The number of promoted electrons in carbon disulfide from energy bounds alone

Carbon disulfide, CS₂, is linear, in the order S–C–S along z. It has S–C = 1.56 Å. Ĥ is the Coulomb Hamiltonian of 16 electrons (22 more are frozen) in 11 orbitals: 5σg² 4σu² 6σg² 5σu² 2πu⁴ 2πg⁴ of Hartree–Fock (RHF) in cc-pVDZ, and the lowest 3 of the 4 virtual combinations closest to the STO-3G space. Its rounded integrals define a finite-basis problem, not the continuum one. Energies are in mEh, with totals counted from E(RHF) = −832.926 Eh. The Fock levels are 5σg −1145 (55% on S), 4σu −1023 (66% on S), 6σg −678 (83% on S), 5σu −580 (77% on S), 2πu −524 (57% on S), 2πg −372 (100% on S), 3πu 152 (56% on C) and 7σg 371 (62% on S). Percentages are uncertified weights of orbitals on sets of like atoms and, below, of vectors in excitations i → a of the RHF determinant (only the largest are listed).

ψ is the lowest of 1231 ¹Ag states (in D₂h), and A is the number of promoted electrons, the total occupation of the orbitals that RHF leaves empty. Operators are projected on these states. Enclose ⟨A⟩ in ψ from the concavity of the lowest energy of Ĥ + λA, using a sharp floor under the second level and these trial states, found anew at each λ in fixed orbitals: configuration interaction truncated by excitation rank. Bounds are rounded outwards. Widths are taken from the printed bounds; other table entries, intermediate steps and diagnostics use unrounded values.

As exceptions, the worked example's bounds on ⟨A⟩, its δ, each λ* and ratios quoted in the text come from the printed numbers. The Ritz bound U is rounded up, and Temple's L down.

The RHF value is 0. A's spectrum lies between A₋ = 0 and A₊ = 6. With ψ as a trial state, the lowest ¹Ag level of Ĥ + λA obeys E₀(λ) ≤ E₀(0) + λ⟨A⟩. So ⟨A⟩ is enclosed by a Ritz bound U ≥ E₀(0) and Temple's L = E − σ²/(β − E) ≤ E₀(±λ), where E and σ are a trial state's mean energy and spread. β is the second level (at λ = 0, 85% 2πu → 3πu) rounded down, and is proved by an untimed Cholesky factorization after lifting the lowest state. λ is in mEh.

CISDT (231 functions) has U = −94.1. At λ = 500, L = −52.64 − 54.652²/(791 + 52.64) ≈ −56.2, so ⟨A⟩ ≥ (−56.2 + 94.1)/500 ≈ 0.07. At λ = −100, L = −113.65 − 104.97²/(122 + 113.65) ≈ −160.5, so ⟨A⟩ ≤ (−94.1 + 160.5)/100 ≈ 0.67.
λ | E | σ | β | L | ⟨A⟩
−500 | −703.4 | 208 | −806 | none | –
−200 | −146.6 | 133 | −43 | −316.7 | ≤ 1.12
−100 | −113.6 | 105 | 122 | −160.5 | ≤ 0.67
−50 | −102.9 | 96.4 | 186 | −135.1 | ≤ 0.82
−20 | −97.5 | 92.1 | 223 | −124.0 | ≤ 1.50
0 | −94.2 | 89.5 | 247 | −117.7 | –
100 | −80.9 | 78.8 | 362 | −95.0 | ≥ −0.01
200 | −71.2 | 70.7 | 473 | −80.4 | ≥ 0.06
500 | −52.6 | 54.7 | 791 | −56.2 | ≥ 0.07
1000 | −37.0 | 40.0 | 1305 | −38.2 | ≥ 0.05

Summed over excited states, the uncertified curvature −E₀″(0) is χ = 2×0.133²/484 (56% 2πg² → 3πu²) + 2×0.131²/485 (51% 2πu → 3πu) + 2×0.221²/731 (37% 2πg² → 3πu²) + 2×0.171²/915 (28% 2πu² → 3πu²) + … ≈ 0.000708. If the uncertainty δ = U − L(0) = 23.6 and χ stayed constant, ±λ would give a width of 2δ/λ + χλ, which is least, 0.37, at λ* = √(47.2/0.000708) ≈ 260. At the two best λ, though, E − L is 3.5 and 47. Of the actual 0.60, rounding aside, about 71% comes from the errors of L, 22% from curvature and the rest from the error of U. Upper bounds E cannot replace L: doing so at λ = ±20 would claim [0.151, 0.163], and miss the true 0.174.

For each trial space, trying round λ in a range set by λ*, the excitation gap and A's spread, and with the width in units of 0.174, the distance from RHF's 0 to the uncertified true 0.174:
trial | dimension | ms each | δ | λ* | best λ tried | lower | upper | width
RHF | 1 | <0.1 | 520 | 1200 | 1000, −100 | A₋ | A₊ | 34
CISD | 55 | 0.3 | 66 | 430 | 500, −100 | 0.0 | 1.5 | 8.6
CISDT | 231 | 2 | 24 | 260 | 500, −100 | 0.07 | 0.67 | 3.4
CISDTQ | 671 | 19 | 3.0 | 92 | 100, −50 | 0.12 | 0.29 | 0.98
CISDTQ5 | 1055 | 110 | 0.26 | 27 | ±20 | 0.156 | 0.197 | 0.24

From CISDT to CISDTQ5, δ shrinks 92-fold and the width 15-fold. Every other configuration has A ≥ 1, so the RHF determinant has a weight of at least 0.803 in ψ. The largest changes of occupation from RHF are 6σg −0.012, 2πu −0.071, 2πg −0.070, 3πu +0.146 and 7σg +0.027 (uncertified).

Varying S–C, with new orbitals but λ kept near its best value above, CISDTQ5 gives:
S–C | RHF value | β − U | δ | λ | lower | upper
1.40 Å | 0 | 440 | 0.091 | ±20 | 0.120 | 0.140
1.56 Å | 0 | 345 | 0.26 | ±20 | 0.156 | 0.197
1.80 Å | 0 | 239 | 0.80 | 50, −20 | 0.22 | 0.33
2.10 Å | 0 | 146 | 0.87 | ±20 | 0.29 | 0.44
2.50 Å | 0 | 106 | 0.12 | ±10 | 0.206 | 0.263

So ⟨A⟩ rises at each step up to 1.80 Å.